Is there a gap in a qutrit chain with the moves 001 ↔ 210, 011 ↔ 022 ↔ 200 and 100 ↔ 102 ↔ 220?

Each site of an infinite chain has the states |0⟩, |1⟩, |2⟩, and H = Σhᵢ, where hᵢ acts on 3 consecutive sites as P₁ + P₂ + P₃, with orthogonal projectors on
P₁: |001⟩ + 3|210⟩
P₂: 2|011⟩ − 3|022⟩ + 2|200⟩
P₃: 3|100⟩ − |102⟩ − |220⟩
Bound Δ, the infimum of the positive spectrum over all finite defects and domain walls between zero-energy states.

All bounds are rounded outwards (lower ones down, upper ones up). The percentage after “at least” comes from the printed bounds, and is rounded down.

Up to period 3, the repeating patterns on which no term acts are 0, 1, 2, 01, 02, 12, 012, 112 and 122.

Upper bounds. H maps a finite defect in such patterns only to other shapes and positions of it, and any positive level among these is at least Δ (z is the Bloch phase per step, tried at ±1). A search of hundreds of defects for low levels gave these examples:
- …000 112 111…, …000 222 111…, …000 2002 111… and …000 21012 111… form a closed class, which stays in place. On it 170H = [[57,−60,40,51], [−60,90,−60,0], [40,−60,40,0], [51,0,0,153]]. Here there are 2 zero modes, and the next level is (85 − √170)/85 ≤ 0.8467.
- …1010 0202… reaches more than 1000 shapes. Keeping 3, 10, 40, 200, 1000 of them, always adding the narrowest neighbour (widths up to 1, 4, 4, 5, 7), and minimizing ⟨H²⟩/⟨H⟩, which ignores zero modes, gives Δ ≤ 0.610, 0.376, 0.0453, 0.0146, 0.00916, the last at z = −1.

On 4 sites, h₁+h₂ splits the strings on which it acts into connected classes. Those with the lowest nonzero levels are:
0010 0012 2100 2102 2220: [[11,0,33,0,0], [0,11,0,33,0], [33,0,189,−30,−30], [0,33,−30,109,10], [0,0,−30,10,10]]/110, characteristic polynomial x²(x − 1)(11x² − 22x + 2), eigenvalues 0 (×2), (11 − 3√11)/11, 1, (11 + 3√11)/11
0100 0102 0110 0220 2000 (and 1 more with this spectrum): [[153,−51,0,−51,0], [−51,17,0,17,0], [0,0,44,−66,44], [−51,17,−66,116,−66], [0,0,44,−66,44]]/187, characteristic polynomial x³(187x² − 374x + 178), eigenvalues 0 (×3), 0.781, 1.22
1001 1021 1210 2201: [[101,−30,33,−30], [−30,10,0,10], [33,0,99,0], [−30,10,0,10]]/110, characteristic polynomial x²(110x² − 220x + 101), eigenvalues 0 (×2), 0.714, 1.29

On 5 sites, h₁+h₂+h₃ has these lowest classes:
00010 00012 01120 02100 02102 02220 20020: [[187,0,0,561,0,0,0], [0,187,0,0,561,0,0], [0,0,440,0,0,−660,440], [561,0,0,3213,−510,−510,0], [0,561,0,−510,1853,170,0], [0,0,−660,−510,170,1160,−660], [0,0,440,0,0,−660,440]]/1870, characteristic polynomial x³(x − 1)²(187x² − 374x + 25), eigenvalues 0 (×3), 0.0692, 1 (×2), 1.93
the 44 strings connected to 00100: eigenvalues 0 (×17), 0.0355, 0.0677, 0.0938, 0.139, …
00101 00121 21001 21021 21210 22201: [[11,0,33,0,0,0], [0,11,0,33,0,0], [33,0,200,−30,33,−30], [0,33,−30,109,0,10], [0,0,33,0,99,0], [0,0,−30,10,0,10]]/110, characteristic polynomial x²(11000x⁴ − 44000x³ + 55110x² − 23840x + 1811), eigenvalues 0 (×2), 0.0955, 0.806, 1.04, 2.06
the 15 strings connected to 01000: eigenvalues 0 (×8), 0.408, 0.687, 0.857, 0.963, …
the 15 strings connected to 10001: eigenvalues 0 (×6), 0.0470, 0.582, 0.724, 0.843, …

Lower bounds. Let εₘ be the least nonzero level of m consecutive terms with open ends. Terms more than 2 apart commute, so their products are ≥ 0, and ‖h‖ ≤ 1. Squaring the block and adding its translates, as Knabe did, then gives Δ ≥ (mεₘ − 2²)/(m − 2), which no length below makes positive. A semidefinite program also looks for a γ for which H² − γH splits into positive m-term pieces and positive distant products, so Δ ≥ γ.
m | largest matrix | εₘ ≥ | in the class of | unknowns in the program | γ | seconds
3 | 44 | 0.0355 | 00100 | 27 | fails (≈ −0.74) | 0.07
4 | 319 | 0.0116 | 000100 | 525 | fails (≈ −0.52) | 1

So Δ ≤ 0.00916, and none of these lower bounds is positive. The level ε₄ exceeds Δ by at least 26%.